Ground-state energy of soft matter in 8 dimensions with the contact repulsion max(0, 1 − r/1.7)^(3/2)

Identical classical particles lie in 8 dimensions at mean density 1, with the pair energy v(r) = max(0, 1 − r/1.7)^(3/2). They may coincide. Bound e₀, the infimum of the energy per particle e over all periodic configurations, with any cell and any number of particles in it.

Bounds are rounded outwards (lower ones down, upper ones up) after allowing for numerical error, which can move even a round value. Unless stated otherwise, gaps come from the printed bounds.

Poisson summation gives, for any smooth and rapidly falling radial h,
e = [ĥ(0) − h(0)]/2 + ½ Σ n (v − h)(r) + ½ Σ m ĥ(k),
where n is the mean number of partners at distance r, m ≥ 0 is the Bragg intensity at |k| > 0 (1 for each reciprocal vector of a lattice), and transforms use exp(−2πik·x). The first term is Cohn and Kumar's bound if h ≤ v and ĥ ≥ 0. Numerically v̂(0) = 13.39, and v̂ dips to −0.062 at k = 1.02, so h = v isn't allowed. The E₈ crystal has its first Bragg shell at 1.414, and putting that at the dip would take (1.414/1.02)⁸ = 14 particles per site.

The best trial crystal from a wider scan, and four of its rivals, with each pair on a site costing v(0) = 1. Both v and e use the unrounded r, and e covers all shells, with the tail bounded.
crystal | per site | first three r (n) on other sites | v(r) | e, at most
E₈ | 5 | 1.729 (1200), 2.446 (10800), 2.995 (33600) | 0, 0, 0 | 2.001
E₈ | 4 | 1.682 (960), 2.378 (8640), 2.913 (26880) | 0.00111, 0, 0 | 2.033
E₈ | 6 | 1.769 (1440), 2.502 (12960), 3.064 (40320) | 0, 0, 0 | 2.51
E₈ | 7 | 1.804 (1680), 2.551 (15120), 3.124 (47040) | 0, 0, 0 | 3.01
E₈ | 8 | 1.834 (1920), 2.594 (17280), 3.177 (53760) | 0, 0, 0 | 3.51
Thick alternating slabs of two crystals do better: E₈ with 5 per site (volume 0.87 per particle, e ≤ 2.003) and E₈ with 4 per site (volume 1.08 per particle, e ≤ 1.519). The lever rule gives them 8/21 and 13/21 of the particles, so e₀ ≤ 1.704.

A certificate of degree 3. With x = 0.6πr² and y = πk²/0.6, the transform takes x, x², x³ times e⁻ˣ to 4 − y, 20 − 10y + y², 120 − 90y + 18y² − y³ times 0.6^(−4) e⁻ʸ. So
h = (0.879 − 0.0153x − 0.015x² − 0.00223x³) e⁻ˣ has
ĥ = 0.6^(−4) (0.2502 + 0.366y − 0.05514y² + 0.00223y³) e⁻ʸ.
Interval arithmetic proves h ≤ v and ĥ ≥ 0. It's nearly tight at r = 0.28 (v = 0.7634, h = 0.7560), r = 1.7 (v = 0, h = −4.297×10⁻⁵) and k = 1.68 (ĥ = 2.4×10⁻⁶). With ĥ(0) = 1.9306 it gives e₀ ≥ 0.5.

Higher degrees, verified in the same way, with the best of five widths. Gaps are relative to the upper bound. The shells (uncertified) are the first with a weight over 0.001 in the relaxed optimum, the cheapest n, m ≥ 0 that obey Poisson's formula to that degree. No configuration need have them.
degree | x/πr² | r (n) | k (m) | lower bound | gap | seconds (for that width)
3 | 0.6 | 0.278 (1.55), 1.7 (1267) | 1.679 (2.96×10⁴) | 0.59 | 65% | 0.05
7 | 0.5 | 0.25 (3.28), 1.7 (1080), 2.487 (15227) | 1.208 (263) | 1.290 | 24% | 0.05
15 | 1 | 0.266 (3.81), 1.699 (1033), 2.394 (8985) | 1.171 (215), 1.676 (1825) | 1.479 | 13% | 0.1
27 | 1 | 0.27 (3.84), 1.699 (1030), 2.385 (8484) | 1.17 (213), 1.672 (1766) | 1.486 | 13% | 0.2
41 | 1.5 | 0.27 (3.85), 1.699 (1030), 2.385 (8462) | 1.169 (213), 1.672 (1764) | 1.486 | 13% | 0.4
So 1.486 ≤ e₀ ≤ 1.704.

The gap, from unrounded values, shell by shell in the best trial state (within a slab, m is multiplied by its density):
crystal, per site | shell | n or m | share of gap
E₈, 5 | r = 0 | 4 | 38.3%
E₈, 5 | r = 1.7 | 1200 | under 0.1%
E₈, 5 | k = 1.177 | 276 | 0.3%
E₈, 5 | k = 1.664 | 2483 | 0.1%
E₈, 4 | r = 0 | 3 | 46.7%
E₈, 4 | r = 1.698 | 960 | 1.2%
E₈, 4 | k = 1.178 | 222 | 0.6%
E₈, 4 | k = 1.666 | 2000 | 0.1%
The density difference between the slabs, which is intensity near k = 0, supplies 9.9%. Farther shells supply 2.8%.

The last h also proves e₀ ≥ 1.932ρ − 0.446 at every density ρ. If no two particles are closer than r₀, h ≤ v is only needed beyond it, and degree 41 gives e ≥ 1.489 for r₀ = 0.3, e ≥ 1.639 for r₀ = 0.5 and e ≥ 2.096 for r₀ = 0.7. So no configuration that keeps all particles 0.7 apart can reach e₀.